Temple and Schur bounds for Ni₄ as an open chain of 4

All 4 sites are Ni²⁺ (s = 1). H = Σ J Sᵢ·Sⱼ over 3 bonds (model values, cm⁻¹):
J = 5 on 3–4
J = 4 on 1–2, 2–3
Bound E(S), the lowest energy of total spin S, and find the ground state's spin.

Bounds are rounded outwards (lower ones down, upper ones up), and the squared elements w and the terms of Schur's sum are rounded up. Errors and differences come from the printed numbers.

With S(…) summing spins, H is H₀ = 5 S₃·S₄ + 4 S(1,3,4)·S₂ plus V = −4 S₂·S₄. If S(3,4) and S(1,3,4) have spins a and b, H₀ has Kambe's levels ε = 2.5 a(a+1) − 2 b(b+1) + 2 S(S+1) − 14. Also −4 S₂·S₄ ≥ −4×1×1 = −4.

By Weyl, a sector's nth level is at least its nth ε − 4; ρ is this bound for n = 2. Its first Kambe state has ⟨H⟩ = η ≥ E, where each bond of V adds J × projection factors × the dot product of the groups it joins. V's squared elements w to other states follow from 6j symbols, and only nonzero ones are listed. Temple gives E ≥ η − Σw/(ρ − η) if η < ρ. The Schur complement gives E ≥ L if L < ρ and Σ w/(ε − 4 − L) ≤ η − L.

S = 0, 3 multiplets: (a, b) = (0, 1) at ε = −18, (1, 1) at −13, (2, 1) at −3.
  η = −18 + 0 = −18, and ρ = −17.
  To (1, 1) at −13: w = 4²×4/3 < 21.34
  Temple: E ≥ −18 − 21.34/1 ≥ −39.34, worse than Weyl's −22.
  Schur: L = −22.15 works, as 21.34/5.15 ≤ 4.144 ≤ 4.15. Weyl's −22 is better.

S = 1, 6 multiplets: (a, b) = (1, 2) at ε = −17, (0, 1) at −14, (1, 1) at −9, (2, 2) at −7, …
  η = −17 − 4×(1/4)×(−3) = −14, and ρ = −18.
  To (0, 1) at −14: w = 4²×5/9 < 8.889
  To (1, 1) at −9: w = 4²×5/48 < 1.667
  To (2, 2) at −7: w = 4²×3/16 = 3
  To (2, 1) at 1: w = 4²×1/144 < 0.1112
  Temple fails, as η ≥ ρ.
  Schur: L = −19.74 works, as 8.889/1.74 + 1.667/6.74 + 3/8.74 + 0.1112/16.74 ≤ 5.109 + 0.248 + 0.344 + 0.007 = 5.708 ≤ 5.74.

S = 2, 6 multiplets: (a, b) = (2, 3) at ε = −11, (1, 2) at −9, (0, 1) at −6, (1, 1) at −1, …
  η = −11 − 4×(1/3)×(−4) = −17/3, between −5.667 and −5.666, and ρ = −13.
  To (1, 2) at −9: w = 4²×7/15 < 7.467
  To (2, 2) at 1: w = 4²×7/45 < 2.489
  Temple fails, as η ≥ ρ.
  Schur: L = −13.93 works, as 7.467/0.93 + 2.489/10.93 ≤ 8.03 + 0.228 = 8.258 ≤ 8.263.

Diagonalization certifies −20.353 ≤ E(0) ≤ −20.352. Errors from that upper end, relative to η − E ≈ −18 + 20.352 = 2.352, with Schur and Ritz keeping the lowest Kambe states exactly:
  Weyl: ≥ −22 (70%)
  Temple: ≥ −39.34 (807%)
  1 state: ≥ −22.15 (76%), ≤ −18 (100%)
  2 states: ≥ −20.398 (2.0%), ≤ −20.295 (2.4%)
Second-order perturbation theory, −18 − 21.34/5 ≈ −22.27, is too low by 82% of η − E.

For other spins Weyl gives E(3) ≥ −3 from (2, 3), E(4) ≥ 13 from (2, 3). So S = 0 is lowest, by between −19.74 + 20.352 = 0.612 and −14 + 20.353 = 6.353 cm⁻¹.